A donor and its image at an impenetrable interface

Let r₁ and r₂ be the distances from z = −3 and z = 3 on the axis. An electron is kept to z > 0, with ψ = 0 on the boundary and H = −½∇² − 0.25/r₁ − 1/r₂ (its own image is neglected), in effective atomic units. Enclose E, the lowest level with L_z = 2, in the 3D continuum.

Bounds are rounded outwards (lower ones down, upper ones up), as are the least and greatest ratios before they are added. Gaps come from the printed numbers.

Removing the wall and merging the charges gives E ≥ −25/288. Dropping the image and moving the wall up to the nucleus instead gives E ≤ −1/32.

With ξ, η = (r₁ ± r₂)/6 and ψ = (x + iy)² f(ξ)g(η), 2r₁r₂(H − ε)ψ/ψ = α(ξ) + β(η), where
  αf = (1 − ξ²)f″ − 6ξf′ − (18εξ² + 7.5ξ)f,
  βg = (η² − 1)g″ + 6ηg′ + (18εη² − 4.5η)g.
For positive f and g that vanish at the wall, min α + min β ≥ 0 proves E ≥ ε, and max α + max β ≤ 0 proves E ≤ ε, since (H − ε)ψ/ψ then has one sign (Barta). Write ε = −p²/18. Put t = (ξ − 1)/(ξ + 1) in f and η = 1 − t in g, with derivatives in t from now on. The form f = e^(−pξ)(ξ + 1)^σ u(t), with σ = 3.75/p − 3, keeps α bounded. When a quotient's numerator and denominator are expanded in t^j(1 − t)^(n − j), it is a weighted mean of the ratios of their coefficients.

At p = 1.04:
  169αu = −(169t − 338t² + 169t³)u″ − (507 − 836.29t − 373.75t²)u′ − (337.2746 + 266.765625t)u,
  u = 56 + 15t − t²,
  α = (−26492.3776 − 6101.644t − 406.539775t² − 142.734375t³)/[169(56 + 15t − t²)],
  with ratios −26492.3776/9464 ≈ −2.7993, −85578.7768/30927 ≈ −2.7671, −92086.960575/33293 ≈ −2.7660, −33143.29575/11830 ≈ −2.8016.
  βg = −(2t − t²)g″ − (6 − 6t)g′ − (5.5816 − 6.6632t + 1.0816t²)g, and a finite β needs g″(1) = 0,
  g = (1 − t)(5 − 2t + t²) = 5 − 7t + 3t² − t³,
  β = (14.092 − 3.5208t − 0.316t² + 8.8264t³ − 1.0816t⁴)/(5 − 2t + t²),
  with ratios 14.092/5 ≈ 2.8184, 52.8472/18 ≈ 2.9360, 73.6736/25 ≈ 2.9469, 54/16 ≈ 3.3750, 18/4 ≈ 4.5000.
Since −2.802 + 2.818 > 0, E ≥ −0.06009.

At p = 1.02:
  289αu = −(289t − 578t² + 289t³)u″ − (867 − 1366.12t − 680t²)u′ − (684.6444 + 523.25t)u,
  u = 7 + 2t,
  α = (−6526.5108 − 2299.7988t + 313.5t²)/[289(7 + 2t)],
  with ratios −6526.5108/2023 ≈ −3.226, −15352.8204/4624 ≈ −3.320, −8512.8096/2601 ≈ −3.273.
  βg = −(2t − t²)g″ − (6 − 6t)g′ − (5.5404 − 6.5808t + 1.0404t²)g,
  g = (1 − t)(25 − 11t + 5t² − t⁴ + t⁵) = 25 − 36t + 16t² − 5t³ − t⁴ + 2t⁵ − t⁶,
  β = (77.49 − 30.5356t − 8.1008t² + 90.3484t³ − 129.6616t⁴ + 53.8788t⁵ + 7.6212t⁶ − 1.0404t⁷)/(25 − 11t + 5t² − t⁴ + t⁵),
  with ratios 77.49/25 ≈ 3.100, 511.8944/164 ≈ 3.121, 1435.9756/464 ≈ 3.095, 2303.9604/735 ≈ 3.135, 2252.162/704 ≈ 3.199, 1295.2324/408 ≈ 3.175, 406.5/133 ≈ 3.056, 60/19 ≈ 3.158.
Since −3.22 + 3.20 < 0, E ≤ −0.05780.

Polynomials fitted to flatten α and β do better, and are checked exactly. Numerical solutions guide the fits and each ε. The ranges are taken at ε ≈ E, and gaps are relative to the free level's binding 1/18 for charge 1.
degree | range of α | range of β | lower | upper | relative gap | seconds
2 | 5.5e-4 | 5.6 | −0.080 | −0.045 | 0.63 | 0.2
3 | 5.3e-6 | 0.87 | −0.0593 | −0.0551 | 0.076 | 0.1
4 | 1.5e-7 | 0.37 | −0.0594 | −0.0575 | 0.034 | 0.1
6 | 6.5e-10 | 0.021 | −0.058535 | −0.058438 | 0.0017 | 0.1
8 | 7.2e-12 | 0.0011 | −0.0584906 | −0.0584855 | 9.2e-5 | 0.2
11 | 2.3e-14 | 1.1e-5 | −0.058488141 | −0.058488091 | 9.0e-7 | 0.2
α and β approach the separation constants −3.128 and 3.128 (uncertified).

Varying the nucleus's z:
nucleus's z | lower | upper
2.1 | −0.055538 | −0.055537
2.7 | −0.057533 | −0.057532
3 | −0.058489 | −0.058488
4.2 | −0.061790 | −0.061789